A moment bootstrap for the t–J model on the diamond chain with flux π at n = 5/6

Spin-½ electrons move on an infinite one-dimensional lattice with sites A, B and C in each cell, and the operators c are projected so that no site is doubly occupied. Each cell's bonds, with the far end's cell offset in brackets, are A–B, A–C, B–A(1), with t = 1; C–A(1), with t = −1. Coordination numbers are 4 for A, and 2 for B and C.

  H = Σ_bonds [−t T_ij + J(S_i·S_j − (1/4) n_i n_j)],

with T_ij = Σ_σ (c†_iσ c_jσ + h.c.), n_i = n_i↑ + n_i↓ and S_i the spin at i. Here J = 0.3. There are n = 5/6 electrons per site, or 5/2 per cell, and e is the ground-state energy per site. Which families of operators raise the lower bound on e most?

Bounds on e are rounded outwards (lower ones down, upper ones up). Gaps and percentages come from the rounded bounds.

For any operators O_a, the matrix ⟨O_a† O_b⟩ is positive semidefinite. The expectation values (moments) of a ground state averaged over the symmetries of H obey this. So the least energy of all symmetric moments that do, and that have the given density, is a lower bound, which a sum of squares certifies. Symmetries may change signs of c, so within a type a hopping on a bond of opposite t counts with a minus sign. Sites are named by position, so B1 is site B of cell 1. The equations of motion
  [c↑(A1), H] = −[c↑(B0) + c↑(B1) + c↑(C1)] + c↑(C0) − 0.075 [n(B0) + n(C0) + n(B1) + n(C1)] c↑(A1) + 0.15([S(B0) + S(C0) + S(B1) + S(C1)]·σ c(A1))↑ + 0.5 n(A1) [c↑(B0) + c↑(B1) + c↑(C1)] − (S(A1)·σ [c(B0) + c(B1) + c(C1)])↑ − 0.5 n(A1) c↑(C0) + (S(A1)·σ c(C0))↑,
  [c↑(B0), H] = −[c↑(A0) + c↑(A1)] − 0.075 [n(A0) + n(A1)] c↑(B0) + 0.15([S(A0) + S(A1)]·σ c(B0))↑ + 0.5 n(B0) [c↑(A0) + c↑(A1)] − (S(B0)·σ [c(A0) + c(A1)])↑
suggest which O to try, with σ the Pauli matrices.

Positive density matrices on single bonds, kept throughout, give e ≥ −0.7241. At that optimum the amplitudes g = ⟨c†_i↑ c_j↑⟩ around site A have Σg² = 4 × 0.088² ≈ 0.031, within Pauli's limit ⟨n↑⟩(1 − ⟨n↑⟩) = 0.388 × 0.612 ≈ 0.237. Operators are taken from windows: those of radius 0 to 6, counted in bonds, around the sites A0 B0 hold 2, 6, 9, 12, 15, 18 and 21 sites. Taking as O every c_i and c†_i in the largest window gains nothing at this precision. That optimum has Σg² = 4 × 0.088² ≈ 0.031. The site is empty, spin up or spin down with probabilities 0.224, 0.388 and 0.388, and Cauchy–Schwarz limits Σg² to 0.224 × 0.388 ≈ 0.087.

Upper bounds come from trial states. Uncorrelated sites, filled at random, have energy −5/72. A Fermi sea with one fixed spin direction on each site in a quadrupled cell (a net spin of 0.25 per site, densities that differ by up to 0.51 on equivalent sites) gives e ≤ −0.4273. Matrix-product states of bond dimension 16, 40 and 100 give e ≤ −0.5446, −0.5456 and −0.5457. A gap is the distance from a lower bound to −0.5457, relative to the energy −5/72 + 0.5457 ≈ 0.4763 gained over the uncorrelated sites.

Each round now tries every remaining family and keeps the best. One-site operators fill the window of radius 3, and the others that of radius 2, which has 10 bonds. Here a pair i, j is a bond; a triple i, j, k is any three connected sites; l is two bonds from i; ñ_i = n_i − 2/3. Adjoints and all spin components are included. The 4-site ρ is the density matrix of the sites A0 B0 C0 A1. A ground state also has ⟨[H, O]⟩ = 0, which is tried for number-conserving O of low degree whose equation needs no new moments. Trials above a size limit were skipped. Each entry is the rise of the rounded lower bound, in percent of the distance 0.1784 from −0.7241 to the upper bound, and 0 stands for anything under 0.05.
family | new moments at first | round 1 | round 2 | round 3 | round 4 | round 5
{n_i, S_i, c†_i c_j} | 101 | 30.9 | 1.6 | 1.9 | 0.4 | kept
c_i c_j | 26 | 0 | 2.4 | 1.7 | 0.1 | 0.1
ñ_i c_j | 85 | 0 | 3.5 | not tried | not tried | not tried
S_i c_j | 116 | 68.2 | kept | kept | kept | kept
S_i S_j | 34 | 36.1 | 0 | 0 | 0 | not tried
ñ_i ñ_j | 17 | 0 | 0 | 0 | 0 | 0.2
c†_i c_j c_k | 1055 | 0 | 10.9 | kept | kept | kept
c†_i c_l | 67 | 0 | 0 | 0 | 0 | not tried
c_i c_l | 51 | 0 | 0 | 1.0 | 0.3 | 0.1
S_i c_l | 168 | 0 | 8.1 | not tried | not tried | not tried
4-site ρ | 34 | 63.6 | 4.6 | 3.5 | kept | kept
⟨[H, O]⟩ = 0 | 0 | no equations | no equations | 0 | 0 | 0
Once S_i c_j is in, the gain from c†_i c_j c_k grows from 0% to 10.9%. Once S_i c_j is in, the gain from S_i c_l grows from 0% to 8.1%. Most of what 4-site ρ offered in round 1 is also supplied by S_i c_j. Most of what S_i S_j offered in round 1 is also supplied by S_i c_j.

In the ladder each row adds to those above it. The last columns are some uncertified means at one optimum. Sums and limits use their unrounded values.
added | moments | largest matrix | seconds for this solve alone | lower bound | gap | T_ij | S_i·S_j | n_i n_j | Σg² | its Cauchy–Schwarz limit
bonds only | 5 | 2 | <0.1 | −0.7241 | 37% | 0.352 | −0.479 | 0.638 | 0.031 | 0.087
c_i | 23 | 21 | <0.1 | −0.7241 | 37% | 0.352 | −0.479 | 0.638 | 0.031 | 0.087
S_i c_j | 139 | 41 | <0.1 | −0.6024 | 12% | 0.333 | −0.239 | 0.635 | 0.028 | 0.089
c†_i c_j c_k | 1504 | 143 | 4 | −0.5829 | 7.8% | 0.329 | −0.201 | 0.634 | 0.027 | 0.089
4-site ρ | 1510 | 143 | 5 | −0.5766 | 6.5% | 0.325 | −0.199 | 0.639 | 0.026 | 0.089
{n_i, S_i, c†_i c_j} | 1557 | 143 | 5 | −0.5759 | 6.3% | 0.324 | −0.200 | 0.639 | 0.026 | 0.089
ñ_i ñ_j | 1589 | 143 | 6 | −0.5756 | 6.3% | 0.324 | −0.200 | 0.639 | 0.026 | 0.089
A spin with four neighbours has Σ_j S_i·S_j ≥ −1.5. In the row 'c_i', site A holds a spin with probability 0.776, which allows −1.164, yet the sum is −1.915. The later rows respect this to 0.01 at that site.

From the bound −0.5756 after round 5, leaving out S_i c_j costs 0.0260; c_i costs 0.0182; c†_i c_j c_k costs 0.0161; 4-site ρ costs 0.0021; {n_i, S_i, c†_i c_j} costs 0.0010; ñ_i ñ_j costs 0.0003.

The gap 0.0299 of the best bound splits among the terms of H by the difference of their uncertified means (each T as on the first bond of its type):
term | coefficient per site | mean in the bound | in the best trial state | part of the gap
T_ij | −4/3 | 0.3237 | 0.3047 | 0.025
S_i·S_j | 0.4 | −0.1999 | −0.1886 | 0.005
n_i n_j | −0.1 | 0.6392 | 0.6406 | −0.0001

Result: −0.5756 ≤ e ≤ −0.5457, a gap of 6.3%. The best mean-field energy found, −0.4273, is too high by 0.1184 to 0.1483.